6 to 11 fermions held together by springs and a Gaussian core in one dimension

N identical fermions move in the one-dimensional continuum at zero total momentum, with H = Σpᵢ²/2m + Σv(rᵢⱼ) over all pairs and v(r) = r² + 8 exp(−(r/0.5)²). Units are ħ = m = 1. They have two spin states. Bound the bottom E of the spectrum when these hold 3 + 3, 4 + 4 or 6 + 5 particles.

Bounds are rounded outwards (lower ones down, upper ones up). Gaps come from the printed numbers.

Pairs. At zero total momentum H is the sum over pairs of ap² + v with a = 2/N (Hall–Post), so an even pair is above that operator's lowest even level, and an odd pair above its lowest odd one. Even pairs outnumber odd ones by at most Σ(column − row) over the Young diagram whose columns are the spin populations.
Stars. H is also half the sum, over each choice of a central particle, of the others moving independently around it in ap² + v with a = 1/(N − 1) (Lévy-Leblond). They must fill its levels by Pauli's rule. Let Fₙ be the sum of the lowest n, and F′ₙ the same for particles that must vanish at the centre, which see each odd level twice. A spin state with n particles then contributes [(N − n)Fₙ + nF′ₙ₋₁]/2.
Upper bounds come from determinants of oscillator orbitals, the lowest being exp(−r²/2s). With Q quanta, their internal kinetic energy is (Q + (1/2)(N − 1))/2s, and their potential energy is a sum of Talmi integrals Iₖ, the means of v in the densities r²ᵏ exp(−r²/2s). As v is convex in r², any tangent α + λr² lies below it, and that solvable problem bounds E from the same side (envelope theory).

N = 3 + 3. At a = 1/3 the even and odd levels are at least 2.466 and 2.504. The diagram gives −3, so at least 9 of the 15 pairs are odd, and E ≥ 6 × 2.466 + 9 × 2.504 ≥ 37.33. At a = 1/5 the lowest states are at or above 2.194, 2.202, 4.068 and 4.108, so E ≥ 3 F₃ + 3 F′₂ = 3 × 8.464 + 3 × 4.404 ≥ 38.60. The determinant has Q = 6 and ⟨H⟩ = 4.25/s + (321/64)I₀ + (129/16)I₁ − (81/32)I₂ + (45/16)I₃ + (105/64)I₄. At s = 0.461, I₀, I₁, … ≈ 4.156, 2.171, 2.473, 3.263, 4.157, so ⟨H⟩ ≈ 9.22 + 48.09 and E ≤ 57.31. The tangent at r = 1.08 has α ≈ 0.4267 and λ ≈ 0.6988, so E ≥ 15α + 8.5√(12λ) ≥ 31.01.

N = 4 + 4. At a = 1/4 the even and odd levels are at least 2.307 and 2.324. The diagram gives −8, so at least 18 of the 28 pairs are odd, and E ≥ 10 × 2.307 + 18 × 2.324 ≥ 64.90. At a = 1/7 the lowest states are at or above 2.039, 2.041, 3.665, 3.679 and 5.150, so E ≥ 4 F₄ + 4 F′₃ = 4 × 11.424 + 4 × 7.761 ≥ 76.74. The determinant has Q = 12 and ⟨H⟩ = 7.75/s + ⟨V⟩. At s = 0.38, ⟨H⟩ ≈ 20.395 + 92.106 and E ≤ 112.51. The tangent at r = 1.12 has α ≈ 0.3187 and λ ≈ 0.7881, so E ≥ 28α + 15.5√(16λ) ≥ 63.96.

N = 6 + 5. At a = 2/11 the even and odd levels are at least 2.148 and 2.154. The diagram gives −20, so on average at least 37.5 of the 55 pairs are odd, and E ≥ 17.5 × 2.148 + 37.5 × 2.154 ≥ 118.3. At a = 1/10 the lowest states are at or above 1.897 (twice), 3.289, 3.293, 4.572, 4.586 and 5.777, so E ≥ 2.5 F₆ + 3 F′₅ + 3 F₅ + 2.5 F′₄ = 2.5 × 19.534 + 3 × 14.966 + 3 × 14.948 + 2.5 × 10.380 ≥ 164.5. The determinant has Q = 25 and ⟨H⟩ = 15/s + ⟨V⟩. At s = 0.305, ⟨H⟩ ≈ 49.18 + 188.03 and E ≤ 237.3. The tangent at r = 1.17 has α ≈ 0.2169 and λ ≈ 0.8660, so E ≥ 55α + 30√(22λ) ≥ 142.8.

Summary. The first bound puts every pair in the even level. The gap is between the best lower bound and the upper one, relative to the trial state's kinetic energy.
N | no Pauli rule | parity | stars | envelope | upper bound | gap
3 + 3 | 36.99 | 37.33 | 38.60 | 31.01 | 57.31 | 203% (stars)
4 + 4 | 64.59 | 64.90 | 76.74 | 63.96 | 112.51 | 175% (stars)
6 + 5 | 118.1 | 118.3 | 164.5 | 142.8 | 237.3 | 148% (stars)